Stretching zero-point energy of HgBr₂

Consider the 2 bonds of HgBr₂, leaving out all other motion: 1 and 2 are Hg–Br (2.425 Å, a = 1.43 Å⁻¹). With Δrᵢ a bond's extension and aᵢ its Morse parameter, let xᵢ = aᵢΔrᵢ ∈ ℝ, pᵢ = −i∂/∂xᵢ and yᵢ = 1 − exp(−xᵢ). Wilson's kinetic matrix and B3LYP/def2-TZVPP force constants, rounded and without couplings under 0.4%, give symmetric matrices g and f. In cm⁻¹, H = p·gp + y·fy, with

p·gp = 0.607(p₁² + p₂²) − 0.34p₁p₂,
y·fy = 24700(y₁² + y₂²).

Bound its lowest eigenvalue E. All claims are about this model, not about experiment.

Bounds, including any figure marked "at least" or "at most", are rounded outwards (lower ones down, upper ones up); within lower bounds, ε and d·η/2 are rounded up, and the bonds' energies down. The percentages below come from the printed numbers.

Uncoupled, each bond would be a Morse oscillator with energy √(gᵢᵢfᵢᵢ) − gᵢᵢ/4, in all 2·122.294 = 244.588. Since |2gᵢⱼpᵢpⱼ| ≤ ε(gᵢᵢpᵢ² + gⱼⱼpⱼ²) for ε = |gᵢⱼ|/√(gᵢᵢgⱼⱼ), and likewise for f, paying for the cross terms leaves the shares (0.719, 0.719) of the gᵢᵢ and (1, 1) of the fᵢᵢ. So E ≥ 2·103.71 = 207.42, and with one quantum in bond 1 the next level is at least 414.2.

Completing a square with any vector field F(x) gives p·gp ≥ div F − F·g⁻¹F. Take F = N(y − η) for a matrix N with diagonal d, so that div F = Σdᵢ(1 − yᵢ), and put η = f⁻¹d/2. What remains is a quadratic form, and

E ≥ tr N − d·η/2 whenever f − Nᵀg⁻¹N ⪰ 0.

For N = diag(103.8, 103.8) that matrix has the pivots 5440, 88.7, and E ≥ 207.6 − 0.22. The choice N = √(gf) makes the matrix vanish. Its trace is half the sum of the harmonic frequencies 207.8, 277.1, which before their rounding is at least 242.4285. It has d = (121.21, 121.21) and η = (0.00245, 0.00245), whose unrounded values give d·η/2 ≤ 0.2975. A rounded version that passes the test exactly is N = [121.21, −17.32; −17.32, 121.21], which gives 242.122.

From above, take the product of exp(−bᵢ(1 − mᵢ)xᵢ + bᵢyᵢ), with b = (201.7, 201.7) and means ⟨y⟩ = m = (0.00248, 0.00248). Its energy is 122.13 (kinetic) + 122.16 (variances) + 0.30 (m·fm). Ritz's method multiplies it by polynomials in y. Each distance below is to the best opposite bound, 242.133245 or 242.133316, relative to the anharmonic correction 0.2975.

method | bound | distance | time
N diagonal | ≥ 207.38 | 11700% | 20 ms
N full (4 entries) | ≥ 242.1310 | 0.78% | 1 ms
degree 0 (1 function) | ≤ 244.6 | 829% | 10 ms
degree 2 (6 functions) | ≤ 242.164 | 10% | 10 ms
degree 4 (15 functions) | ≤ 242.13377 | 0.18% | 10 ms
degree 6 (28 functions) | ≤ 242.133316 | 0.024% | 10 ms

Temple's inequality, with the variance 0.01201 at degree 6 and the next level's bound 414.2, gives E ≥ 242.133245. That beats the full N. So 242.133245 ≤ E ≤ 242.133316 for HgBr₂, and the uncoupled value is too high by at least 2.4.

Relative to the diagonal, bonds 1 and 2 are coupled by −0.280 in g and 0 in f, and their y's have correlation −0.143 in the Ritz state. Ignoring it costs at most 35 from below (N diagonal) and at most 2.5 from above (a product).

Gaps and ratios use the printed bounds unless stated. Intermediate decimals and uncertified values are each rounded from full precision. The final lower bound is from Temple's inequality. The rounded N that is printed proves less.